Which solvable potential comes closest to a sum of two powers?

In the continuum in three dimensions, H = −∇² + V(r) (ħ = 1, mass ½), with V(r) = r^(3/2) − 0.2/r. With n radial nodes, bound the levels (n = 0, ℓ = 1), (n = 1, ℓ = 0), (n = 0, ℓ = 2) and (n = 2, ℓ = 0) by pointwise comparison with solvable potentials. Errors, in brackets, are relative to the kinetic energy.

Bounds are rounded outwards (lower ones down, upper ones up). Errors and the gap come from the printed numbers.

Let U be V plus the centrifugal term. If U − W ≥ c everywhere, min–max puts each level above c plus W's level, and U − W ≤ c puts it below. Each c is proved in interval arithmetic, for rounded parameters. Only some of the forms tried are listed. On each side the last is the best, leaving aside any that barely improves on a simpler one. Errors are measured from the middle of the node count's interval.

For n = 0, ℓ = 1, U = r^(3/2) − 0.2/r + 2/r², and a validated node count gives 4.1205 < E < 4.1206, with a kinetic energy near 1.86.
- The Coulomb form, W = s(s − 1)/r² − b/r, has the level −b²/(2n + 2s)². With s = 2 and b = 5.03: W = 2/r² − 5.03/r and U − W ≥ 5.042, tightest at r ≈ 1.6. Adding −(5.03/4)² ≈ −1.581 gives E ≥ 3.46 (36%).
- The Pöschl–Teller form, W = α²s(s − 1)/sinh²(αr) − α²b(b + 1) sech²(αr), has the level −α²(b − s − 2n)² if b > s + 2n. With α = 0.22, s = 1.92 and b = 16.6: W = 0.08549376/sinh²(0.22r) − 14.140544 sech²(0.22r) and U − W ≥ 14.5313, tightest at r ≈ 2.3. Adding −(0.22·14.68)² ≈ −10.43032 gives E ≥ 4.100 (1.1%).
- From below, the search found no gain from moving s away from 2 in the Coulomb form.
- The oscillator form, W = s(s − 1)/r² + b²r², has the level b(4n + 2s + 1). With s = 2 and b = 0.755: W = 2/r² + 0.570025r² and U − W ≤ 0.458, tightest at r ≈ 1.8. Adding 0.755·5 ≈ 3.775 gives E ≤ 4.24 (6.4%).
- The trigonometric Rosen–Morse form, W = s(s − 1)α²/sin²(αr) − bα cot(αr), has the level −b²/(2n + 2s)² + α²(n + s)² inside a wall at π/α. With α = 0.67, s = 2.54 and b = 4.57: W = 1.75591724/sin²(0.67r) − 3.0619 cot(0.67r) and U − W ≤ 2.1131, tightest at r ≈ 1.0 and 2.3. Adding 1.7018² − (4.57/5.08)² ≈ 2.0868 gives E ≤ 4.200 (4.3%).
- From above, the search found no gain from moving s away from 2 in the oscillator form.
The gap is 5.4%. This is how far the two best curves lie from U:
r | 0.69 | 1.1 | 1.7 | 2.3 | 3.1
probability inside r | 2% | 13% | 50% | 83% | 98%
Pöschl–Teller, below | 0.091 | 0.006 | 0.010 | 0.0001 | 0.084
trigonometric Rosen–Morse, above | 0.312 | 0.002 | 0.040 | 0.00008 | 0.504

For n = 1, ℓ = 0, U = r^(3/2) − 0.2/r, and a validated node count gives 5.4295 < E < 5.4296, with a kinetic energy near 2.44.
- Pöschl–Teller, with α = 0.24, s = 0.94 and b = 14.8: W = −0.00324864/sinh²(0.24r) − 13.469184 sech²(0.24r) and U − W ≥ 13.4475, tightest at r ≈ 0.43 and 2.7. Adding −(0.24·11.86)² ≈ −8.1020 gives E ≥ 5.345 (3.5%).
- Trigonometric Rosen–Morse, with α = 0.72, s = 1.57 and b = 3.44: W = 0.46391616/sin²(0.72r) − 2.4768 cot(0.72r) and U − W ≤ 2.864, tightest at r ≈ 0.58 and 2.8. Adding 1.8504² − (3.44/5.14)² ≈ 2.9761 gives E ≤ 5.85 (17%).
- Oscillator, with s = 1 and b = 0.716: W = 0.512656r² and U − W ≤ 0.692, tightest at r ≈ 2.2. Adding 0.716·7 ≈ 5.012 gives E ≤ 5.71 (11%).

For n = 0, ℓ = 2, U = r^(3/2) − 0.2/r + 6/r², and a validated node count gives 5.6036 < E < 5.6037, with a kinetic energy near 2.47.
- Coulomb, with s = 3 and b = 8.93: W = 6/r² − 8.93/r and U − W ≥ 7.192, tightest at r ≈ 2.0. Adding −(8.93/6)² ≈ −2.215 gives E ≥ 4.97 (26%).
- Pöschl–Teller, with α = 0.17, s = 2.89 and b = 26.1: W = 0.15785469/sinh²(0.17r) − 20.441259 sech²(0.17r) and U − W ≥ 21.1612, tightest at r ≈ 1.6 and 2.7. Adding −(0.17·23.21)² ≈ −15.5685 gives E ≥ 5.592 (0.47%).
- Oscillator, with s = 3 and b = 0.717: W = 6/r² + 0.514089r² and U − W ≤ 0.6841, tightest at r ≈ 2.2. Adding 0.717·7 ≈ 5.0190 gives E ≤ 5.704 (4.1%).
- Trigonometric Rosen–Morse, with α = 0.52, s = 3.86 and b = 8.63: W = 2.98510784/sin²(0.52r) − 4.4876 cot(0.52r) and U − W ≤ 2.8721, tightest at r ≈ 1.5 and 2.8. Adding 2.0072² − (8.63/7.72)² ≈ 2.7792 gives E ≤ 5.652 (2.0%).

For n = 2, ℓ = 0, U = r^(3/2) − 0.2/r, and a validated node count gives 8.093 < E < 8.094, with a kinetic energy near 3.56.
- Pöschl–Teller, with α = 0.19, s = 0.93 and b = 22.5: W = −0.00235011/sinh²(0.19r) − 19.087875 sech²(0.19r) and U − W ≥ 19.123, tightest at r ≈ 0.46 and 3.4. Adding −(0.19·17.57)² ≈ −11.144 gives E ≥ 7.97 (3.5%).
- Trigonometric Rosen–Morse, with α = 0.58, s = 1.84 and b = 5.4: W = 0.51993984/sin²(0.58r) − 3.132 cot(0.58r) and U − W ≤ 4.306, tightest at r ≈ 0.62 and 3.6. Adding 2.2272² − (5.4/7.68)² ≈ 4.466 gives E ≤ 8.78 (19%).
- Oscillator, with s = 1 and b = 0.668: W = 0.446224r² and U − W ≤ 1.117, tightest at r ≈ 2.9. Adding 0.668·11 ≈ 7.348 gives E ≤ 8.47 (11%).

By these comparisons, the step from (n = 0, ℓ = 1) up to (n = 1, ℓ = 0) is between 1.14 and 1.61, which proves their order.